Ground state of 21 particles with the Coulomb repulsion 1/r on an oblate spheroid

21 identical classical particles lie on the spheroid ρ² + (z/0.5)² = 1 (ρ is the distance from the z axis). Each of the 210 pairs adds v = 1/r, with r the straight-line distance. Enclose the lowest energy E₀ over all configurations.

Bounds, including the cost of any other n, are rounded outwards (lower ones down, upper ones up). Gaps come from the printed bounds.

The tangent in r² at r = 1.45 gives v ≥ 1.0344 − 0.16401r² (rounded outwards). All points lie in a ball of squared radius 1, so Σ_pairs r² ≤ 441, and E₀ ≥ 144.8. A regular 21-gon at ρ = 1 has the distances 0.298, 0.59, 0.868, 1.127, 1.36, 1.564, 1.732, 1.862, 1.95, 1.994. Unrounded, they give v = 3.35, 1.70, 1.15, 0.888, 0.735, 0.640, 0.577, 0.537, 0.513, 0.501, so E₀ ≤ 222.5.

The best of 600 numerical descents (point group C1), with its particles grouped by place on the meridian, and with distances and energies from the unrounded positions:
particles | ρ | z | azimuths φ (°) | nearest r | Σv within
4 | 0.569 | 0.411 | 47 137 228 317 | 0.63 to 0.64 | 6.7227
13 | 1 | −0.05 to 0.05 | 0 28 56 83 111 139 166 194 221 249 277 305 332 | 0.481 | 72.2858
4 | 0.569 | −0.411 | 2 93 182 272 | 0.63 to 0.64 | 6.7227
Pairs between rows add 49.7370 (1 with 2), 14.5896 (1 with 3), 49.7370 (2 with 3). The total, verified and rounded up, gives E₀ ≤ 199.795.

Let K(x, x′) = Σ_m K_m(s, s′) cos m(φ − φ′), s being the place on the meridian. If each K_m is a positive semidefinite form in a few functions of s, then Σ_ij K, with i = j included, is a sum of squares. Subtracting it and sharing the one-body terms among the pairs gives E₀ ≥ 210 min [v − 2K(x, x′) + W(x) + W(x′)] with W = −K(x, x)/20. With functions adapted to the trial configuration above, a semidefinite program picks K at sampled positions, and the minimum is then bounded rigorously on small cells that cover all positions. Its dual, the relaxed optimum, is a pair distribution that no configuration need have. The table gives its (uncertified) particle count and mean z in zones cut midway between the rows above. Gaps are relative to 21a|v′(a)| = 43.7, with a = 0.481 the median nearest distance.
functions for m = 0, 1, … | relaxed optimum | lower bound | gap | seconds
4 2 1 1 | 0.8 at 0.49, 19.39 at ≈0, 0.81 at −0.49 | 181.1 | 43% | 5.4
5 3 3 2 1 1 | 2 at 0.46, 17.01 at ≈0, 1.99 at −0.46 | 193.90 | 13% | 5.9
7 5 4 4 3 2 1 1 1 | 3.64 at 0.41, 13.7 at ≈0, 3.66 at −0.41 | 198.54 | 2.9% | 7.2
10 8 7 6 5 5 4 3 2 2 1 1 | 4.06 at 0.41, 12.89 at ≈0, 4.05 at −0.41 | 199.705 | 0.21% | 14
13 11 10 9 9 8 7 6 5 4 4 3 2 2 1 1 1 | 4.12 at 0.41, 12.76 at ≈0, 4.12 at −0.41 | 199.759 | 0.082% | 35

A harmonic costs nothing on a thin ring where its own sum vanishes. On the trial's largest row, the unrounded angles give Σ_ij cos m(φ − φ′) = 0, 0, 4×10⁻⁹, 0, 0.004, 0, 0, 0.01, 0, 3×10⁻⁷, 1×10⁻⁹, 0, 168.95, 0 for m = 1 to 14. Of the best kernel's gap of 0.036 (with shares from unrounded values), 16% is the trial's Σ_ij K, led by m = 0 (14%). Passing from sampled positions to whole cells loses 67%, and the rest is pairs above the minimum.

The number n of particles with |z| < 0.5 cos(5π/16) ≈ 0.278 is 13 in the trial and 12.76 in the best kernel's relaxed optimum. Once n is fixed, pairs with two, one or no particles there can have separate minima. For n = 13 a new kernel gives 78 × 0.95363504 + 104 × 0.95105104 + 28 × 0.94507721 ≥ 199.755. One more kernel is made for n = 0 to 12 together and one for n = 14 to 21 together (72 s in all), and each n takes the best bound from any kernel, the earlier ones included:
n | E, at least
0 to 10 | 200.108
11 | 199.956
12 | 199.802
13 | 199.759
14 | 199.852
15 | 199.956
16 to 21 | 200.049
Every ground state thus has n = 13, and any other n costs at least 0.007 more. In all, 199.759 ≤ E₀ ≤ 199.795, a gap of 0.082% against the tangent's 126%.